Cutting a C₂₄H₁₆ dication with five hexagons into fragments: lower bounds in the Hubbard model

The neutral parent is C₂₄H₁₆, with the SMILES c1ccc(-c2cc3ccccc3c3c2ccc2ccccc23)cc1. Its 24 carbons, numbered in that order, have one π orbital each, and the 28 bonds are 1–2–…–22, 23–24, 1–24, 4–23, 5–14, 7–12, 13–22 and 17–22. The Hamiltonian is H = −t Σ hᵢⱼ + U Σ nᵢ↑nᵢ↓, where hᵢⱼ = Σσ (c†ᵢσ cⱼσ + h.c.) hops along a bond. Here t = 1 and U = 2, so energies are in units of t.

We bound E₀, the lowest energy of this finite lattice model with 22 π electrons, using interacting pieces of at most six atoms.

Bounds are rounded outwards (lower ones down, upper ones up, after a tiny safety margin that can shift even round values), unless marked “about”. Gaps and percentages come from the printed numbers.

From above, the best determinant found, with Sᶻ = 1, gives −22.497 and a matrix-product state of bond dimension 300 gives E₀ ≤ −23.855, with a hopping energy of −31.0. For a lower bound, put xᵢ = nᵢ − 1 and qᵢ = xᵢ²/2. Since Σxᵢ = −2, the on-site terms equal 2Σqᵢ − 2, and any multiple μ(Σxᵢ + 2) can be subtracted. If H is cut into pieces, E₀ is at least the sum of their lowest eigenvalues, each taken over all electron numbers N and spins S (Anderson's bound).

Start with the bonds. Each term is shared equally among those of the 28 pieces that contain it. Here μ = −2.4, which leaves a constant of 2.8. Like pieces share a row.

piece | how many | N, S | energy ≥
−h₁₂ + q₁ + q₂ + 1.2(x₁ + x₂) | 11 | 1, 1/2 | −1.701
−h₃₄ + q₃ + (2/3)q₄ + 1.2x₃ + 0.8x₄ | 10 | 2, 0 | −1.653
−h₄₅ + (2/3)(q₄ + q₅) + 0.8(x₄ + x₅) | 7 | 2, 0 | −1.695

So E₀ ≥ 2.8 − 11×1.701 − 10×1.653 − 7×1.695 = −44.306. The pieces' ground states disagree: ⟨q₃⟩ is 0.206 in {3, 4} but 0.250 in {2, 3} (the symmetry-averaged trial state has 0.182). Moving a little of a term to the piece where it contributes the higher energy raises the sum.

The next table tunes the shares, then adds a free-electron piece that spans the whole graph (its minimum is −Σ|one-electron levels|), and then lets overlapping pieces trade terms Sᵢ·Sⱼ, xᵢxⱼ and longer hops that cancel in the sum. Each entry has its own tuned μ. A linking piece is a bond that those rings miss, with its neighbours if that makes at most six.

pieces | how many | atoms in each | equal | tuned | free piece | trades | gap/hopping energy | seconds
bonds | 28 | 2 | −43.26 | −43.03 | −30.28 | −30.28 | 21% | 2.4
stars (an atom and its neighbours) | 24 | 3–4 | −29.25 | −27.86 | −27.29 | −26.56 | 8.7% | 5.5
connected triples | 40 | 3 | −31.99 | −31.08 | −28.08 | −27.39 | 11% | 9.2
hexagons with linking pieces | 6 | 6 | −27.89 | −27.21 | −25.98 | −25.57 | 5.5% | 14
connected sets of four | 67 | 4 | −32.06 | −27.26 | −26.81 | −25.89 | 6.6% | 95
bonds with all their neighbours | 28 | 4–6 | −29.44 | −27.00 | −26.57 | −25.35 | 4.8% | 79

For the bonds with all their neighbours, the three steps remove 44%, 8% and 22% of the equal shares' gap. Without the free piece, the tuned bonds do worse than simply dropping U, which gives about −32.52.

Here is a whole certificate on the hexagons with linking pieces, with the shares from the column “free piece” rounded. Here μ = −0.85, which leaves a constant of −0.3. A piece's slack is its mean in the trial state less its bound.

piece | copies | N, S | energy ≥ | slack
−0.95(h₁₂ + h₁,₂₄ + h₂₃ + h₂₃,₂₄) − 0.65(h₃₄ + h₄,₂₃) + 2(q₁ + q₂ + q₂₄) + 1.95(q₃ + q₂₃) + 1.1q₄ + 0.85x₁ + 0.8(x₂ + x₃ + x₂₃ + x₂₄) + 0.55x₄ | 1 | 6, 0 | −4.477 | 0.100
−0.15(h₃₄ + h₄,₂₃) − 0.5h₄₅ − 0.25(h₅₆ + h₅,₁₄) + 0.05(q₃ + q₂₃) + 0.9q₄ + 1.55q₅ + 0.35q₆ + 0.3q₁₄ + 0.2x₄ + 0.4x₅ + 0.1x₆ + 0.05x₁₄ | 1 | 6, 0 | −0.937 | 0.224
−0.25h₅₆ − 0.15(h₅,₁₄ + h₇,₁₂ + h₁₂,₁₃) − 0.4h₆₇ − 0.1h₁₃,₁₄ + 0.45q₅ + 1.65q₆ + 0.8q₇ + 0.4q₁₂ + 0.65q₁₃ + 0.35q₁₄ + 0.15(x₅ + x₁₂) + 0.55x₆ + 0.25x₇ + 0.2x₁₃ + 0.1x₁₄ | 1 | 6, 0 | −0.865 | 0.330
−0.55(h₇₈ + h₁₁,₁₂) − 0.35h₇,₁₂ − 0.85(h₈₉ + h₉,₁₀) − 0.8h₁₀,₁₁ + 1.2q₇ + 2(q₈ + q₉ + q₁₀ + q₁₁) + 1.6q₁₂ + 0.35x₇ + 0.75(x₈ + x₉ + x₁₀) + 0.7x₁₁ + 0.45x₁₂ | 1 | 6, 0 | −3.115 | 0.270
−0.25(h₁₃,₁₄ + h₁₃,₂₂) − 0.55h₁₄,₁₅ − 0.7h₁₅,₁₆ − 0.5h₁₆,₁₇ − 0.2h₁₇,₂₂ + 1.35(q₁₃ + q₁₄) + 2(q₁₅ + q₁₆) + 0.9q₁₇ + 0.55q₂₂ + 0.35x₁₃ + 0.45x₁₄ + 0.7(x₁₅ + x₁₆) + 0.3x₁₇ + 0.25x₂₂ | 1 | 6, 0 | −1.770 | 0.404
−0.55h₁₇,₁₈ − 0.35h₁₇,₂₂ − 0.85h₁₈,₁₉ − 0.9h₁₉,₂₀ − 0.8h₂₀,₂₁ − 0.6h₂₁,₂₂ + 1.1q₁₇ + 2(q₁₈ + q₁₉ + q₂₀ + q₂₁) + 1.45q₂₂ + 0.4(x₁₇ + x₂₂) + 0.75(x₁₈ + x₁₉ + x₂₀) + 0.7x₂₁ | 1 | 6, 0 | −3.272 | 0.252
−0.05(h₁₂ + h₁,₂₄ + h₂₃ + h₂₃,₂₄) − 0.2(h₃₄ + h₄,₂₃ + h₁₀,₁₁ + h₂₀,₂₁) − 0.5(h₄₅ + h₅₆ + h₇,₁₂ + h₁₆,₁₇) − 0.6(h₅,₁₄ + h₆₇) − 0.45(h₇₈ + h₁₁,₁₂ + h₁₄,₁₅ + h₁₇,₁₈ + h₁₇,₂₂) − 0.15(h₈₉ + h₉,₁₀ + h₁₈,₁₉) − 0.85h₁₂,₁₃ − 0.65h₁₃,₁₄ − 0.75h₁₃,₂₂ − 0.3h₁₅,₁₆ − 0.1h₁₉,₂₀ − 0.4h₂₁,₂₂ + 0.05(x₂ + x₃ + x₂₃ + x₂₄) + 0.1(x₄ + x₈ + x₉ + x₁₀ + x₁₈ + x₁₉ + x₂₀) + 0.3(x₅ + x₁₃) + 0.2(x₆ + x₂₂) + 0.25(x₇ + x₁₂ + x₁₄) + 0.15(x₁₁ + x₁₅ + x₁₆ + x₁₇ + x₂₁) | 1 | free | −11.343 | 0.643

So E₀ ≥ −0.3 − 4.477 − 0.937 − 0.865 − 3.115 − 1.770 − 3.272 − 11.343 = −26.079. The slacks add up to 2.223, which is this certificate's gap up to rounding, and 29% of that lies in the free piece. The best entry in the table of all the cuts gives −25.35 ≤ E₀ ≤ −23.855.